Barta bounds for the 3dδ level of ClNa²⁷⁺ at R = 0.4

An electron in ℝ³ has H = −½Δ − 17/r_A − 11/r_B in atomic units, with A and B fixed 0.4 apart. With ξ = (r_A+r_B)/0.4 and η = (r_B−r_A)/0.4, 3dδ is ρ²e^(2iφ)f(ξ)g(η), in cylindrical ρ and φ, where f has no node and g has no node. We enclose its energy E without any integral.

Bounds are rounded outwards (lower ones down, upper ones up). Gaps come from the printed bounds.

The atomic ψ = ρ²e^(2iφ)exp(−(17/3)r_A) has Hψ/ψ = −289/18 − 11/r_B, which has no floor. With both cusps, ρ²e^(2iφ)exp(−(17/3)r_A − (11/3)r_B) has Hψ/ψ = −205/9 − (187/9)cos θ, where AB subtends θ at the electron, so −392/9 ≤ E ≤ −2.

For E = −(25/2)p², 2r_Ar_B(H−E) acts on fg as the sum of
X = −(ξ²−1)∂² − 6ξ∂ + p²(ξ²−1) − 11.2ξ and Y = −(1−η²)∂² + 6η∂ + p²(1−η²) − 2.4η.
X's lowest eigenvalue α and Y's lowest β grow with p and cancel at 3dδ, so α + β ≥ 0 at some p proves E ≥ −(25/2)p². By Barta's inequality they lie within the ranges of Xf/f and Yg/g for positive trial functions.

From below, take p = 1.695, t = (ξ−1)/(ξ+1) in [0,1), and f = (ξ+1)^(0.31) e^(−1.695ξ)h(t). Then Xf/f has the term (3.39×3.31 − 11.2)ξ ≥ 0.0209, and the rest is −1.9809 − 0.7161t − [t(1−t)²h″ + (3 − 8.16t − 1.62t²)h′]/h. Put h = exp(∫v dt) with v = 0.08. That makes the rest
−2.2209 − 0.0697t + 0.1424t² − 0.0064t³,
whose turning and end values are −2.2209 at t = 0, −2.2295 at 0.25 and −2.1546 at 1. Adding the ξ term's 0.0209, α ≥ −2.209.
Put g = exp(∫v dη) with v = 0.44 + 0.41η. Then Yg/g = 2.8730 − 2.4η − 2.8730η² − (1−η²)(0.6036 + 0.3608η + 0.1681η²) + 6η(0.44 + 0.41η)
= 2.2694 − 0.1208η + 0.0225η² + 0.3608η³ + 0.1681η⁴,
whose turning and end values are 2.2200 at η = −1, 2.3026 at −0.42, 2.2463 at 0.29 and 2.7000 at 1. So β ≥ 2.220, α + β ≥ 0.011, and E ≥ −(25/2)(1.695)² ≥ −35.92. Here and below, coefficients are shown rounded, but each step and value uses the exact ones.

From above, take p = 1.68, and f = (ξ+1)^(0.33) e^(−1.68ξ)h(t). Then Xf/f has the term (3.36×3.33 − 11.2)ξ ≤ −0.0112, and the rest is −2.0988 − 0.7689t − [t(1−t)²h″ + (3 − 8.06t − 1.66t²)h′]/h. Put h = exp(∫v dt) with v = 0.08. That makes the rest
−2.3388 − 0.1305t + 0.1456t² − 0.0064t³,
whose turning and end values are −2.3388 at t = 0, −2.3686 at 0.46 and −2.3301 at 1. Adding the ξ term's −0.0112, α ≤ −2.341.
Put g = exp(∫v dη) with v = 0.45 + 0.33η. Then Yg/g = 2.8224 − 2.4η − 2.8224η² − (1−η²)(0.5325 + 0.297η + 0.1089η²) + 6η(0.45 + 0.33η)
= 2.2899 + 0.003η − 0.4188η² + 0.297η³ + 0.1089η⁴,
whose turning and end values are 1.6800 at η = −1, 2.2899 at 0.004, 2.2148 at 0.70 and 2.2800 at 1. So β ≤ 2.290, α + β ≤ −0.051, and E ≤ −(25/2)(1.68)² ≤ −35.28.

At p = 1.695, α's floor −2.209 becomes −2.68 without the coefficient 0.08. At p = 1.695, β's floor 2.220 becomes 0.06 without the coefficient 0.44 and −0.24 without the coefficient 0.41. Without (ξ+1)^(0.31), Xf/f would fall like −1.03ξ and give no bound.

Tuning p and the polynomials in the two exponents, of the listed degrees in t and η, gives these bounds on E. It starts from a fit to the finite-difference results below. The slack is how far the floors lie under α and β at the true p.
degrees | lower | upper | gap/(−E) | slack under α, β | time
0, 0 | −55.2 | −31.9 | 65% | 0.5, 5 | 2 ms
0, 1 | −43.6 | −33.9 | 27% | 0.5, 2 | 20 ms
1, 2 | −35.76 | −35.46 | 0.84% | 0.002, 0.04 | 60 ms
1, 3 | −35.67 | −35.55 | 0.34% | 0.002, 0.003 | 50 ms
2, 4 | −35.6536 | −35.6479 | 0.016% | 0.0001, 0.001 | 50 ms
3, 6 | −35.65079 | −35.65066 | 0.00036% | <10⁻⁶, 2×10⁻⁵ | 70 ms
4, 8 | −35.6507288 | −35.6507266 | 6.2×10⁻⁶% | <10⁻⁶, <10⁻⁶ | 90 ms

Finite differences, uncertified, give E ≈ −35.6507 and α = −β ≈ −2.267. At degree 2, the best Yg/g touches its floor at −1.00 (weight 0.11) and 0.29 (weight 0.89), the weights being the Lagrange multipliers of the search for the highest floor. As a distribution these have ⟨η⟩ = 0.15 and ⟨η²⟩ = 0.18, against the true 0.13 and 0.16.